Temple–Kato bounds from the top down for a well between two plateaus

(a) A particle on the line has H = −d²/dx² + V with V = 36 tanh⁴x + (1/4) tanh x (ħ²/2m = 1). E₀ < E₁ < … are its levels. Starting from a crude lower bound on E₂, enclose E₁ and then E₀.
(b) As in (a), with V = 36 tanh⁴x + 9 tanh x.

Bounds are rounded outwards (lower ones down, upper ones up), and energy variances are rounded up. Gaps and percentages come from the rounded numbers as printed.

(a) Put t = tanh x ∈ (−1, 1), so that t′ = 1 − t² and V = 36t⁴ + t/4, which tends to 143/4 on the left and 145/4 on the right.

Let E₂ mean the edge of the continuum if there is no third level. The Rosen–Morse potential V₀ = 1147t²/36 has levels eₙ = 1147/36 − (31/6 − n)² while 31/6 − n > 0, and a continuum from 1147/36. Since
  V − V₀ + 29/4 = 36t⁴ − 1147t²/36 + t/4 + 29/4 = (t + 2/3)²[36(t − 2/3)² + 5/36] + (7t/108 + 25/324) ≥ 0
min–max gives E₂ ≥ 131/6 − 29/4 = 175/12 > 29/2.

Write η for a state's mean energy and σ² for its variance. For χ = tφ with φ = (sech x)^(7/2), (H − 10)χ = (36t⁵ − 99t³/4 + t²/4 + 5t/2)φ. Averaging over the normalized φ², (n + 7)⟨tⁿ⁺¹⟩ = n⟨tⁿ⁻¹⟩, so ⟨t²⟩ = 1/8, ⟨t³⟩ = 0, ⟨t⁴⟩ = 3/80, ⟨t⁵⟩ = 0, ⟨t⁶⟩ = 1/64, ⟨t⁷⟩ = 0, ⟨t⁸⟩ = 1/128 and ⟨t¹⁰⟩ = 9/2048. Then
  ‖χ‖² = ⟨t²⟩ = 1/8
  (χ, (H − 10)χ) = ⟨36t⁶ − 99t⁴/4 + t³/4 + 5t²/2⟩ = 9/16 − 297/320 + 5/16 = −17/320
  ‖(H − 10)χ‖² = ⟨1296t¹⁰ − 1782t⁸ + 18t⁷ + 12681t⁶/16 − 99t⁵/8 − 1979t⁴/16 + 5t³/4 + 25t²/4⟩ = 729/128 − 891/64 + 12681/1024 − 5937/1280 + 25/32 = 1537/5120
so η₁ = 10 + (−17/320)/(1/8) = 383/40 and σ₁² = (1537/5120)/(1/8) − (17/40)² = 7107/3200. As (H − E₁)(H − 29/2) ≥ 0, E₁ ≥ 383/40 − (7107/3200)/(29/2 − 383/40) = 28759/3152 > 9.124.

Now E₁ ≥ 9 serves in Temple's inequality for the lowest level. For ψ = φ = (sech x)^(7/2), (H − 7/2)ψ = (36t⁴ − 63t²/4 + t/4)φ. With ⟨t⟩ = 0 as well,
  (ψ, (H − 7/2)ψ) = ⟨36t⁴ − 63t²/4 + t/4⟩ = 27/20 − 63/32 = −99/160
  ‖(H − 7/2)ψ‖² = ⟨1296t⁸ − 1134t⁶ + 18t⁵ + 3969t⁴/16 − 63t³/8 + t²/16⟩ = 81/8 − 567/32 + 11907/1280 + 1/128 = 2197/1280
so η = 7/2 − 99/160 = 461/160 and σ² = 2197/1280 − (99/160)² < 1.34. Thus E₀ ≥ 461/160 − 1.34/(9 − 461/160) = 83403/31328 > 2.662.

Since E₀ ≤ 461/160, also (H − 461/160)(H − E₁) ≥ 0, and χ gives Kato's E₁ ≤ 383/40 + (7107/3200)/(383/40 − 461/160) < 9.907.

So 2.662 ≤ E₀ ≤ 2.882, a gap of 7.7% of the zero-point energy (2.85). Numerically (uncertified) E₀ ≈ 2.8267. On the same scale the lower bound misses it by 5.8%, and the upper by 1.9%. The interval 9.124 ≤ E₁ ≤ 9.907, around the numerical 9.4884, is 12% of the numerical spacing.

(b) Put t = tanh x ∈ (−1, 1), so that t′ = 1 − t² and V = 36t⁴ + 9t, which tends to 27 on the left and 45 on the right.

The Rosen–Morse potential V₀ = 143t²/4 + 33t/4 has levels eₙ = 143/4 − (11/2 − n)² − (1089/64)/(11/2 − n)² while 11/2 − n > √66/4, and a continuum from 55/2. Since
  V − V₀ + 19/2 = 36t⁴ − 143t²/4 + 3t/4 + 19/2 = 36(t² − 1/2)² + (t + 1)(t/4 + 1/2) ≥ 0
min–max gives E₂ ≥ 17335/784 − 19/2 = 9887/784 > 25/2.

For χ = (1/3 + t)φ with φ = e^(−x) sech⁴x, (H − 9)χ = (36t⁵ + 12t⁴ − 30t³ − 23t²/3 + 13t/3)φ. Averaging over the normalized φ², (n + 8)⟨tⁿ⁺¹⟩ = n⟨tⁿ⁻¹⟩ − 2⟨tⁿ⟩, so ⟨t⟩ = −1/4, ⟨t²⟩ = 1/6, ⟨t³⟩ = −1/12, ⟨t⁴⟩ = 2/33, ⟨t⁵⟩ = −5/132, ⟨t⁶⟩ = 25/858, ⟨t⁷⟩ = −35/1716, ⟨t⁸⟩ = 7/429, ⟨t⁹⟩ = −7/572 and ⟨t¹⁰⟩ = 49/4862. Then
  ‖χ‖² = ⟨t² + 2t/3 + 1/9⟩ = 1/6 − 1/6 + 1/9 = 1/9
  (χ, (H − 9)χ) = ⟨36t⁶ + 24t⁵ − 26t⁴ − 53t³/3 + 16t²/9 + 13t/9⟩ = 150/143 − 10/11 − 52/33 + 53/36 + 8/27 − 13/36 = −10/351
  ‖(H − 9)χ‖² = ⟨1296t¹⁰ + 864t⁹ − 2016t⁸ − 1272t⁷ + 1028t⁶ + 564t⁵ − 1811t⁴/9 − 598t³/9 + 169t²/9⟩ = 31752/2431 − 1512/143 − 4704/143 + 3710/143 + 12850/429 − 235/11 − 3622/297 + 299/54 + 169/54 = 3019/5049
so η₁ = 9 + (−10/351)/(1/9) = 341/39 and σ₁² = (3019/5049)/(1/9) − (10/39)² < 5.32. As (H − E₁)(H − 25/2) ≥ 0, E₁ ≥ 341/39 − 5.32/(25/2 − 341/39) > 7.32.

Now E₁ ≥ 29/4 serves in Temple's inequality for the lowest level. For ψ = φ = e^(−x) sech⁴x, (H − 3)ψ = (36t⁴ − 20t² + t)φ. With the same moments,
  (ψ, (H − 3)ψ) = ⟨36t⁴ − 20t² + t⟩ = 24/11 − 10/3 − 1/4 = −185/132
  ‖(H − 3)ψ‖² = ⟨1296t⁸ − 1440t⁶ + 72t⁵ + 400t⁴ − 40t³ + t²⟩ = 3024/143 − 6000/143 − 30/11 + 800/33 + 10/3 + 1/6 = 3607/858
so η = 3 − 185/132 = 211/132 and σ² = 3607/858 − (185/132)² < 2.24. Thus E₀ ≥ 211/132 − 2.24/(29/4 − 211/132) > 1.20.

Since E₀ ≤ 211/132, also (H − 211/132)(H − E₁) ≥ 0, and χ gives Kato's E₁ ≤ 341/39 + 5.32/(341/39 − 211/132) < 9.49.

So 1.20 ≤ E₀ ≤ 1.60, a gap of 9.6% of the zero-point energy (4.16). Numerically (uncertified) E₀ ≈ 1.480. On the same scale the lower bound misses it by 6.7%, and the upper by 2.9%. The interval 7.32 ≤ E₁ ≤ 9.49, around the numerical 8.912, is 29% of the numerical spacing. Note that η₁ ≈ 8.744 lies below E₁, so it is no upper bound.